Proving Temple's hypothesis for ¹Σ⁺, ³Σ⁺ and ³Π in LiHeH⁴⁺ (line with spacings R and 3R/2, R = 1.25 bohr)

Two electrons move in the continuum around fixed nuclei: H, Li and He lie on a line in that order, with spacings R and 3R/2, where R = 1.25. In atomic units Ĥ = h₁ + h₂ + 1/r₁₂, with h = −∇²/2 − 1/r_H − 3/r_Li − 2/r_He. Energies omit the nuclear repulsion, 3/1.25 + 6/1.875 + 2/3.125 = 6.24. The point group is C∞v, of whose rotations about the z axis only multiples of 45° are used to sort the states. In each of the sectors ¹Σ⁺ (totally symmetric), ³Σ⁺ and ³Π (transforming like x), the levels are E₀ ≤ E₁ ≤ …, with each multiplet counted once. How much repulsion must a bound on E₁ keep for Temple's inequality to bound E₀?

Bounds are rounded outwards (lower ones and ρ down, upper ones up). Gaps and widths come from the printed numbers, and the gaps are rounded up.

For a normalized ψ of K symmetrized correlated Gaussians, λ = ⟨Ĥ⟩ is an upper bound and r = (Ĥ − λ)ψ is the residual. If λ < ρ ≤ E₁, then (Ĥ − E₀)(Ĥ − ρ) ≥ 0, which gives Temple's E₀ ≥ λ − ‖r‖²/(ρ − λ). Even with half its kinetic energy, h is certified to stay above −12. So with T the electrons' kinetic energy and any s > 0, Ĥ + c ≥ (T + s)/2 for c = 24 + s/2. Dividing the product by Ĥ + c discounts the residual's short wavelengths, and gives the weighted bound E₀ ≥ λ − μ(ρ + c)/(ρ − λ) for a certified μ ≥ 2⟨r|(T + s)⁻¹|r⟩. Both norms are rounded up far enough to cover the rounding of λ.

The states of h below −0.82 are counted by the eigenvalues above 1 of its Birman–Schwinger kernel. Expanding that in 1950 Sturmians, with a bound on the rest, shows that eigenvalue number 32 is at most 0.974, so there are only 31: 11×σ + 6×π + 3×δ + φ. Gaussian orbitals |i⟩ approximate those, and 4×σ + 2×π more, marked °, allow for correlation. Bounds on their residuals prove h ≥ Σ eᵢ|i⟩⟨i| − 0.82(1 − P), where P projects on all 39. These are the main ones used below, with their radius about the centre of charge, their mean inverse distance from each kind of centre (which shows where they sit) and their e:

orbital | √⟨r²⟩ | ⟨1/r_H⟩ | ⟨1/r_Li⟩ | ⟨1/r_He⟩ | e
1σ | 0.715 | 0.81 | 2.99 | 0.54 | −6.375
2σ | 1.52 | 0.37 | 0.64 | 1.94 | −3.967
3σ | 1.76 | 1.39 | 0.94 | 0.46 | −2.961
1π | 1.52 | 0.58 | 0.87 | 0.52 | −2.657
4σ | 1.7 | 0.47 | 0.87 | 0.78 | −2.320
2π | 2.2 | 0.47 | 0.54 | 0.61 | −1.870
5σ | 2.6 | 0.42 | 0.49 | 0.60 | −1.769
6σ | 3.0 | 0.54 | 0.50 | 0.47 | −1.437
3π | 3.1 | 0.40 | 0.48 | 0.34 | −1.434
7σ | 3.2 | 0.57 | 0.46 | 0.38 | −1.401
4π | 3.0 | 0.40 | 0.39 | 0.41 | −1.197
5π | 4.1 | 0.28 | 0.32 | 0.34 | −1.057
9σ | 4.6 | 0.26 | 0.30 | 0.33 | −1.012
7π° | 2.6 | 0.43 | 0.65 | 0.82 | −0.418
8π° | 2.4 | 0.57 | 1.36 | 0.47 | −0.168
15σ° | 2.4 | 0.80 | 2.41 | 0.42 | 0.057

Without repulsion a configuration has its bare energy, the sum of its e. A state with an electron outside P is only known to lie above −6.375 − 0.82 = −7.195, a ceiling on every bound from these orbitals. Bazley's projection restores part of the repulsion: by Cauchy–Schwarz, 1/r₁₂ is at least the operator that is (Q r₁₂ Q)⁻¹ on a set Q of configurations and 0 elsewhere, so that replacement lowers every level. A bound is set either by an eigenvalue of the matrix inside Q or by something left outside. Q starts from the lowest two configurations. Each later step adds the lowest one outside if that holds the bound down, and otherwise the one that gains most at that step. The first few give a certificate: with their bare energies D on a diagonal and a rounded matrix M ≥ Q r₁₂ Q, completing squares in D + M⁻¹ − x leaves as many negative ones as there are eigenvalues below x. That is done with the exact M⁻¹ and shown rounded, without terms under 0.0005, and rounding M and x can leave it a little below the table's row for the same configurations. The conclusions use each table's last row, and not these short certificates. Each table also shows how far below λ the two bounds on E₀ fall with that ρ, rounded up.

¹Σ⁺ has 15·16/2 (σ⊗σ) + 8·9/2 (π⊗π) + 3·4/2 (δ⊗δ) + 1·2/2 (φ⊗φ) = 163 configurations. With K = 256 (26 s), λ = −11.0350760, ‖r‖² = 0.305, s = 5, c = 26.5 and μ = 2.24×10⁻⁶.

added to Q | its bare energy | ρ set by | ρ | ρ − λ | Temple gap | weighted gap
nothing |  | 1σ 2σ | −10.342 | 0.6930760 | 0.441 | 0.0000523
(1σ)² | −6.375 − 6.375 = −12.750 | 1σ 2σ | −10.342 | 0.6930760 | 0.441 | 0.0000523
1σ 2σ | −6.375 − 3.967 = −10.342 | Q's matrix | −9.790 | 1.2450760 | 0.245 | 0.0000301
1σ 4σ | −6.375 − 2.320 = −8.695 | Q's matrix | −9.779 | 1.2560760 | 0.243 | 0.0000299
1σ 5σ | −6.375 − 1.769 = −8.144 | Q's matrix | −9.768 | 1.2670760 | 0.241 | 0.0000296
(2σ)² | −3.967 − 3.967 = −7.934 | Q's matrix | −9.764 | 1.2710760 | 0.240 | 0.0000295
1σ 9σ | −6.375 − 1.012 = −7.387 | Q's matrix | −9.761 | 1.2740760 | 0.240 | 0.0000295
all 163 |  | Q's matrix | −9.737 | 1.2980760 | 0.235 | 0.0000290

Dropping the repulsion already gives ρ > λ. For the first three, with x = −9.78:

rows of M | rows of M⁻¹, to four decimals | diagonal of D + M⁻¹ − x
0.734  −0.113  −0.173 | 1.4155  0.1086  0.1545 | −1.5545
−0.113  1.844  −0.261 | 0.1086  0.5622  0.0936 | 0.0002
−0.173  −0.261  1.768 | 0.1545  0.0936  0.5946 | 1.6796

The quadratic form is about 1.680(v₃ + 0.092v₁ + 0.056v₂)² − 1.569(v₁ − 0.064v₂)² + 0.0014v₂². Outside Q nothing is below 1σ 3σ at −9.336, so E₁ ≥ −9.78, against the table's −9.779.

³Σ⁺ has 15·14/2 (σ⊗σ) + 8·7/2 (π⊗π) + 3·2/2 (δ⊗δ) = 136 configurations. With K = 256 (23 s), λ = −9.7652342, ‖r‖² = 0.270, s = 5, c = 26.5 and μ = 3.18×10⁻⁶.

added to Q | its bare energy | ρ set by | ρ | ρ − λ | Temple gap | weighted gap
nothing |  | 1σ 3σ | −9.336 | 0.4292342 | 0.630 | 0.0001272
1σ 2σ | −6.375 − 3.967 = −10.342 | 1σ 3σ | −9.336 | 0.4292342 | 0.630 | 0.0001272
1σ 3σ | −6.375 − 2.961 = −9.336 | 1σ 4σ | −8.695 | 1.0702342 | 0.253 | 0.0000530
1σ 4σ | −6.375 − 2.320 = −8.695 | Q's matrix | −8.679 | 1.0862342 | 0.249 | 0.0000522
1σ 7σ | −6.375 − 1.401 = −7.776 | Q's matrix | −8.672 | 1.0932342 | 0.247 | 0.0000519
1σ 15σ° | −6.375 + 0.057 = −6.318 | Q's matrix | −8.664 | 1.1012342 | 0.246 | 0.0000516
1σ 6σ | −6.375 − 1.437 = −7.812 | Q's matrix | −8.656 | 1.1092342 | 0.244 | 0.0000512
all 136 |  | Q's matrix | −8.617 | 1.1482342 | 0.236 | 0.0000496

Dropping the repulsion already gives ρ > λ. For the first three, with x = −8.68:

rows of M | rows of M⁻¹, to four decimals | diagonal of D + M⁻¹ − x
1.894  −0.140  −0.221 | 0.5395  0.0505  0.0667 | −1.1225
−0.140  1.537  −0.031 | 0.0505  0.6556  0.0174 | −0.0004
−0.221  −0.031  1.812 | 0.0667  0.0174  0.5603 | 0.5453

The quadratic form is about −1.123(v₁ − 0.045v₂ − 0.059v₃)² + 0.549(v₃ + 0.037v₂)² + 0.0011v₂². Outside Q nothing is below 1σ 5σ at −8.144, so E₁ ≥ −8.68, against the table's −8.679.

³Π has 15·8 (σ⊗π) + 8·3 (π⊗δ) + 3·1 (δ⊗φ) = 147 configurations. With K = 256 (40 s), λ = −8.313475, ‖r‖² = 0.415, s = 5, c = 26.5 and μ = 2.12×10⁻⁵. This ψ also reaches ³Φ, which Bazley's bound puts above −7.195.

added to Q | its bare energy | ρ set by | ρ | ρ − λ | Temple gap | weighted gap
nothing |  | 1σ 2π | −8.245 | 0.068475 | 6.07 | 0.005652
1σ 1π | −6.375 − 2.657 = −9.032 | 1σ 2π | −8.245 | 0.068475 | 6.07 | 0.005652
1σ 2π | −6.375 − 1.870 = −8.245 | 1σ 3π | −7.809 | 0.504475 | 0.823 | 0.000786
1σ 3π | −6.375 − 1.434 = −7.809 | Q's matrix | −7.785 | 0.528475 | 0.786 | 0.000751
1σ 5π | −6.375 − 1.057 = −7.432 | Q's matrix | −7.775 | 0.538475 | 0.771 | 0.000738
1σ 7π° | −6.375 − 0.418 = −6.793 | Q's matrix | −7.766 | 0.547475 | 0.759 | 0.000726
1σ 8π° | −6.375 − 0.168 = −6.543 | Q's matrix | −7.764 | 0.549475 | 0.756 | 0.000723
all 147 |  | Q's matrix | −7.755 | 0.558475 | 0.744 | 0.000712

Dropping the repulsion already gives ρ > λ. For the first three, with x = −7.786:

rows of M | rows of M⁻¹, to four decimals | diagonal of D + M⁻¹ − x
1.550  −0.195  −0.405 | 0.6762  0.0536  0.0931 | −0.5698
−0.195  2.225  0.135 | 0.0536  0.4550  −0.0139 | −0.0040
−0.405  0.135  2.864 | 0.0931  −0.0139  0.3630 | 0.3400

The quadratic form is about −0.570(v₁ − 0.094v₂ − 0.163v₃)² + 0.355(v₃ − 0.014v₂)² + 0.0010v₂². Outside Q nothing is below 1σ 4π at −7.572, so E₁ ≥ −7.786, against the table's −7.785.

Below, E₀ is enclosed by λ and the smallest gap. Separate Ritz calculations bound E₁ from above. The width of E₀'s enclosure is given relative to the ionization energy (the ion's ground energy, from a separate trial function, less this level's upper bound: −6.371 + 11.035 = 4.664 for ¹Σ⁺, −6.371 + 9.765 = 3.394 for ³Σ⁺, −6.371 + 8.313 = 1.942 for ³Π).

sector | leading configurations of E₀ → E₁ (uncertified) | E₀ | width | E₁ | E₁ − E₀
¹Σ⁺ | (1σ)² (96%) → 1σ 2σ (97%) | [−11.0351050, −11.0350760] | 0.00062% | [−9.737, −9.711] | [1.298, 1.325]
³Σ⁺ | 1σ 2σ (99%) → 1σ 3σ (97%) | [−9.7652838, −9.7652342] | 0.0015% | [−8.617, −8.596] | [1.148, 1.170]
³Π | 1σ 1π (95%) → 1σ 2π (94%) | [−8.314187, −8.313475] | 0.037% | [−7.755, −7.734] | [0.558, 0.581]

The second Ritz value of ψ's Gaussians, −8.589 in ³Σ⁺, is above E₁ and would be a false ρ. The lowest triplet is ³Σ⁺, as the same methods give ³Π ≥ −8.314187, ³Δ ≥ −7.502 and at least −7.195 in every other sector.